Building Bazley's bound for ¹Σ⁺, ³Σ⁺ and ³Π in CB⁹⁺ at R = 0.3 bohr

Two electrons move in the continuum around fixed nuclei: C and B are a distance R apart, where R = 0.3. In atomic units Ĥ = h₁ + h₂ + 1/r₁₂, with h = −∇²/2 − 6/r_C − 5/r_B. Energies omit the nuclear repulsion, 30/0.3 = 100. The point group is C∞v, of whose rotations about the z axis only multiples of 45° are used to sort the states. In each of the sectors ¹Σ⁺ (totally symmetric), ³Σ⁺ and ³Π (transforming like x), the levels are E₀ ≤ E₁ ≤ …, with each multiplet counted once. Which configurations carry the lower bound on E₀?

Bounds are rounded outwards (lower ones down, upper ones up). Gaps and percentages come from the printed numbers.

The states of h below −5.1 are counted by the eigenvalues above 1 of its Birman–Schwinger kernel. Expanding that in 1300 Sturmians, with a bound on the rest, shows that eigenvalue number 15 is at most 0.904, so there are only 14: 6×σ + 3×π + δ. Gaussian orbitals |i⟩ approximate those, and 3×π + 3×σ + δ more, marked °, allow for correlation. Bounds on their residuals prove h ≥ Σ eᵢ|i⟩⟨i| − 5.1(1 − P), where P projects on all 25. These are the main ones used below, with their radius about the centre of charge, their mean inverse distance from each kind of centre (which shows where they sit) and their e:

orbital | √⟨r²⟩ | ⟨1/r_C⟩ | ⟨1/r_B⟩ | e
1σ | 0.255 | 5.75 | 4.70 | −36.571
2σ | 0.405 | 3.75 | 4.12 | −19.225
1π | 0.564 | 2.27 | 2.21 | −13.469
3σ | 0.769 | 1.91 | 1.75 | −11.526
4σ | 1.1 | 1.41 | 1.48 | −7.623
2π | 1.0 | 1.25 | 1.26 | −6.821
3π | 1.3 | 1.08 | 1.06 | −6.229
6σ | 1.6 | 0.95 | 0.90 | −5.584
4π° | 1.2 | 1.42 | 1.34 | −2.529
7σ° | 0.70 | 4.46 | 5.38 | −1.511
5π° | 0.67 | 2.63 | 2.88 | −0.972
8σ° | 0.60 | 3.57 | 3.56 | −0.523
9σ° | 0.81 | 4.75 | 3.19 | 0.784
6π° | 0.46 | 4.26 | 3.49 | 14.386

Without repulsion a configuration has its bare energy, the sum of its e. A state with an electron outside P is only known to lie above −36.571 − 5.1 = −41.671, a ceiling on every bound from these orbitals. Bazley's projection restores part of the repulsion: by Cauchy–Schwarz, 1/r₁₂ is at least the operator that is (Q r₁₂ Q)⁻¹ on a set Q of configurations and 0 elsewhere, so that replacement lowers every level. A bound is set either by an eigenvalue of the matrix inside Q or by something left outside. Q starts from the lowest configuration. Each later step adds the lowest one outside if that holds the bound down, and otherwise the one that gains most at that step. The first few give a certificate: with their bare energies D on a diagonal and a rounded matrix M ≥ Q r₁₂ Q, completing squares in D + M⁻¹ − x leaves as many negative ones as there are eigenvalues below x. That is done with the exact M⁻¹ and shown rounded, without terms under 0.0005, and rounding M and x can leave it a little below the table's row for the same configurations. The conclusions use each table's last row, and not these short certificates.

¹Σ⁺ has 9·10/2 (σ⊗σ) + 6·7/2 (π⊗π) + 2·3/2 (δ⊗δ) = 69 configurations. From above, 256 correlated Gaussians give −69.1947, which leaves 3.9473 to recover from bare (1σ)².

added to Q | its bare energy | bound set by | E₀ ≥ | recovered
(1σ)² | −36.571 − 36.571 = −73.142 | Q's matrix | −70.074 | 77.7%
1σ 3σ | −36.571 − 11.526 = −48.097 | Q's matrix | −69.983 | 80.0%
1σ 9σ° | −36.571 + 0.784 = −35.787 | Q's matrix | −69.893 | 82.3%
1σ 6σ | −36.571 − 5.584 = −42.155 | Q's matrix | −69.808 | 84.5%
(2σ)² | −19.225 − 19.225 = −38.450 | Q's matrix | −69.752 | 85.9%
2σ 7σ° | −19.225 − 1.511 = −20.736 | Q's matrix | −69.721 | 86.7%
2σ 4σ | −19.225 − 7.623 = −26.848 | Q's matrix | −69.685 | 87.6%
all 69 |  | Q's matrix | −69.469 | 93.1%

For the first three, with x = −69.906:

rows of M | rows of M⁻¹, to four decimals | diagonal of D + M⁻¹ − x
0.327  −0.086  −0.060 | 3.2495  0.4482  0.4006 | 0.0135
−0.086  0.746  −0.137 | 0.4482  1.4571  0.3539 | 23.2661
−0.060  −0.137  0.640 | 0.4006  0.3539  1.6758 | 35.7948

The quadratic form is about 35.795(v₃ + 0.011v₁ + 0.010v₂)² + 23.263(v₂ + 0.019v₁)² + 0.0005v₁². Outside Q nothing is below 1σ 2σ at −55.796, so E₀ ≥ −69.906, against the table's −69.893.

³Σ⁺ has 9·8/2 (σ⊗σ) + 6·5/2 (π⊗π) + 2·1/2 (δ⊗δ) = 52 configurations. From above, 256 correlated Gaussians give −53.4844, which leaves 2.3116 to recover from bare 1σ 2σ.

added to Q | its bare energy | bound set by | E₀ ≥ | recovered
1σ 2σ | −36.571 − 19.225 = −55.796 | Q's matrix | −53.793 | 86.6%
2σ 3σ | −19.225 − 11.526 = −30.751 | Q's matrix | −53.758 | 88.2%
1σ 4σ | −36.571 − 7.623 = −44.194 | Q's matrix | −53.726 | 89.5%
1σ 7σ° | −36.571 − 1.511 = −38.082 | Q's matrix | −53.669 | 92.0%
2σ 8σ° | −19.225 − 0.523 = −19.748 | Q's matrix | −53.643 | 93.1%
2σ 9σ° | −19.225 + 0.784 = −18.441 | Q's matrix | −53.629 | 93.7%
2σ 6σ | −19.225 − 5.584 = −24.809 | Q's matrix | −53.612 | 94.5%
all 52 |  | Q's matrix | −53.534 | 97.9%

For the first three, with x = −53.731:

rows of M | rows of M⁻¹, to four decimals | diagonal of D + M⁻¹ − x
0.500  −0.087  −0.099 | 2.0712  0.1995  0.1844 | 0.0062
−0.087  0.844  0.064 | 0.1995  1.2096  −0.0553 | 24.1896
−0.099  0.064  1.043 | 0.1844  −0.0553  0.9797 | 10.5167

The quadratic form is about 24.190(v₂ + 0.008v₁ − 0.002v₃)² + 10.517(v₃ + 0.018v₁)² + 0.0013v₁². Outside Q nothing is below 1σ 3σ at −48.097, so E₀ ≥ −53.731, against the table's −53.726.

³Π has 9·6 (σ⊗π) + 6·2 (π⊗δ) = 66 configurations. From above, 256 correlated Gaussians give −48.1023, which leaves 1.9377 to recover from bare 1σ 1π.

added to Q | its bare energy | bound set by | E₀ ≥ | recovered
1σ 1π | −36.571 − 13.469 = −50.040 | Q's matrix | −48.367 | 86.3%
1σ 3π | −36.571 − 6.229 = −42.800 | Q's matrix | −48.319 | 88.8%
1σ 4π° | −36.571 − 2.529 = −39.100 | Q's matrix | −48.272 | 91.2%
1σ 6π° | −36.571 + 14.386 = −22.185 | Q's matrix | −48.250 | 92.4%
1π 3σ | −13.469 − 11.526 = −24.995 | Q's matrix | −48.230 | 93.4%
1π 9σ° | −13.469 + 0.784 = −12.685 | Q's matrix | −48.222 | 93.8%
2σ 5π° | −19.225 − 0.972 = −20.197 | Q's matrix | −48.215 | 94.2%
all 66 |  | Q's matrix | −48.130 | 98.6%

For the first three, with x = −48.277:

rows of M | rows of M⁻¹, to four decimals | diagonal of D + M⁻¹ − x
0.599  −0.155  −0.090 | 1.7823  0.2932  0.2460 | 0.0193
−0.155  1.261  −0.380 | 0.2932  0.9329  0.3447 | 6.4099
−0.090  −0.380  1.105 | 0.2460  0.3447  1.0436 | 10.2206

The quadratic form is about 10.221(v₃ + 0.024v₁ + 0.034v₂)² + 6.398(v₂ + 0.045v₁)² + 0.0007v₁². Outside Q nothing is below 1σ 2π at −43.392, so E₀ ≥ −48.277, against the table's −48.272.

Taking out of the full Q every configuration with an orbital of one symmetry lowers the bounds by:

orbitals | ¹Σ⁺ | ³Σ⁺ | ³Π
σ | 3.673 (to bare (1σ)²) | 2.262 (to bare 1σ 2σ) | 1.910 (to bare 1σ 1π)
π | 0.133 | 0.025 | 1.910 (to bare 1σ 1π)
δ | 0.003 | under 0.001 | 0.024

The full bounds took 11 s. In the vector that attains each (uncertified), the slack comes from the projected repulsion and from replacing h by e. Those two parts reach from the unrounded bound up to that vector's own true energy, and so need not add up to the gap to the Gaussians' upper bound. That gap is also given relative to the ionization energy (the ion's ground energy, from a separate trial function, less this level's upper bound: −36.569 + 69.194 = 32.625 for ¹Σ⁺, −36.569 + 53.484 = 16.915 for ³Σ⁺, −36.569 + 48.102 = 11.533 for ³Π).

sector | leading weights | true − projected repulsion | ⟨h₁ + h₂⟩ − bare | gap
¹Σ⁺ | (1σ)² 0.998, 1σ 3σ 0.00078, 1σ 9σ° 0.00030 | 3.8880 − 3.6117 = 0.2763 | 0.0112 | 0.2743 (0.84%)
³Σ⁺ | 1σ 2σ 0.998, 1σ 4σ 0.00082, 1σ 7σ° 0.00042 | 2.2755 − 2.2332 = 0.0423 | 0.0130 | 0.0496 (0.29%)
³Π | 1σ 1π 0.995, 1σ 3π 0.0030, 1σ 4π° 0.00086 | 1.8938 − 1.8691 = 0.0247 | 0.0051 | 0.0277 (0.24%)